A particle in a wavy disc with the harmonics 1, 3 and 4

A hard wall follows (0.6ρ cos t, ρ sin t), with ρ = 1 + 0.2 cos t + 0.05 cos 3t + 0.1 cos 4t. Bound the lowest eigenvalue λ of the continuum −∇² inside.

Bounds, including those on the sums u and v, are rounded outwards (lower ones down, upper ones up). Percentages come from the printed bounds.

The area is 0.61575π, so Faber–Krahn gives λ ≥ 9.392. In polar coordinates, these two sums solve −∇²ψ = k²ψ exactly, for k = 3.17 and 3.38:

u = J₀(3.17r) + 0.57 J₁(3.17r) cos θ − 0.47 J₂(3.17r) cos 2θ + 0.1 J₃(3.17r) cos 3θ + 0.97 J₄(3.17r) cos 4θ
v = J₀(3.38r) + 0.61 J₁(3.38r) cos θ − 0.39 J₂(3.38r) cos 2θ − 0.08 J₃(3.38r) cos 3θ + 0.96 J₄(3.38r) cos 4θ

Along the part of the wall that symmetry doesn't repeat, with each term rounded to three decimals and left out if that gives zero:

t | r, θ | u on the wall | v on the wall
0° | 0.810, 0.0° | −0.081 + 0.273 − 0.214 + 0.023 + 0.078 = 0.079 | −0.159 + 0.262 − 0.184 − 0.021 + 0.095 = −0.007
15° | 0.812, 24.1° | −0.084 + 0.249 − 0.143 + 0.007 − 0.009 = 0.020 | −0.161 + 0.239 − 0.123 − 0.006 − 0.010 = −0.061
30° | 0.810, 43.9° | −0.081 + 0.197 − 0.008 − 0.015 − 0.078 = 0.015 | −0.159 + 0.189 − 0.007 + 0.014 − 0.095 = −0.058
45° | 0.830, 59.0° | −0.111 + 0.136 + 0.102 − 0.024 − 0.047 = 0.056 | −0.187 + 0.128 + 0.088 + 0.022 − 0.057 = −0.006
60° | 0.917, 70.9° | −0.226 + 0.070 + 0.179 − 0.025 + 0.027 = 0.025 | −0.291 + 0.060 + 0.149 + 0.022 + 0.033 = −0.027
75° | 1.043, 80.9° | −0.346 + 0.020 + 0.213 − 0.017 + 0.137 = 0.007 | −0.384 + 0.012 + 0.169 + 0.014 + 0.161 = −0.028
90° | 1.100, 90.0° | −0.378 + 0.216 + 0.196 = 0.034 | −0.400 + 0.166 + 0.229 = −0.005
105° | 1.011, 99.1° | −0.322 − 0.023 + 0.216 + 0.016 + 0.125 = 0.012 | −0.367 − 0.017 + 0.173 − 0.014 + 0.148 = −0.077
120° | 0.825, 109.1° | −0.104 − 0.087 + 0.170 + 0.020 + 0.019 = 0.018 | −0.180 − 0.083 + 0.146 − 0.018 + 0.024 = −0.111
135° | 0.655, 121.0° | 0.181 − 0.167 + 0.082 + 0.014 − 0.021 = 0.089 | 0.103 − 0.174 + 0.073 − 0.013 − 0.026 = −0.037
150° | 0.560, 136.1° | 0.354 − 0.239 − 0.005 + 0.006 − 0.021 = 0.095 | 0.286 − 0.256 − 0.005 − 0.006 − 0.027 = −0.008
165° | 0.521, 155.9° | 0.425 − 0.299 − 0.085 − 0.002 − 0.002 = 0.037 | 0.362 − 0.323 − 0.077 + 0.002 − 0.002 = −0.038
180° | 0.510, 180.0° | 0.446 − 0.326 − 0.123 − 0.007 + 0.015 = 0.005 | 0.384 − 0.353 − 0.112 + 0.007 + 0.019 = −0.055

A fine grid with a bound on the second derivative proves u ≥ 0.0014 and v ≤ −0.0038 on the whole wall. As v(0) = 1, a nodal domain of v lies inside, so λ ≤ 3.38² = 11.4244. If u were negative somewhere inside, that nodal domain would have the level 3.17², and so by Faber–Krahn an area of at least 0.5755π. For r ≤ 0.25, |Jₘ(x)| ≤ (x/2)ᵐ/m! gives u ≥ J₀(0.7925) − 0.265 > 0. The remaining area 0.55325π is too small. So u is positive, and by Barta λ ≥ 3.17² = 10.0489. Linear programs for the coefficients, which must leave a margin for the gaps in the grid, give:

highest order | lower | upper | gap/upper | time
0 | 4.77 | none found | – | 0.2 s
1 | 4.7 | 12.8 | 63% | 0.3 s
2 | 8.8 | 11.9 | 26% | 0.3 s
4 | 10.0 | 11.4 | 12% | 0.4 s
7 | 10.58 | 10.89 | 2.8% | 0.6 s
11 | 10.64 | 10.83 | 1.8% | 1.2 s
17 | 10.697 | 10.774 | 0.71% | 1.3 s

The best lower bound, 10.697, beats Faber–Krahn by 14%.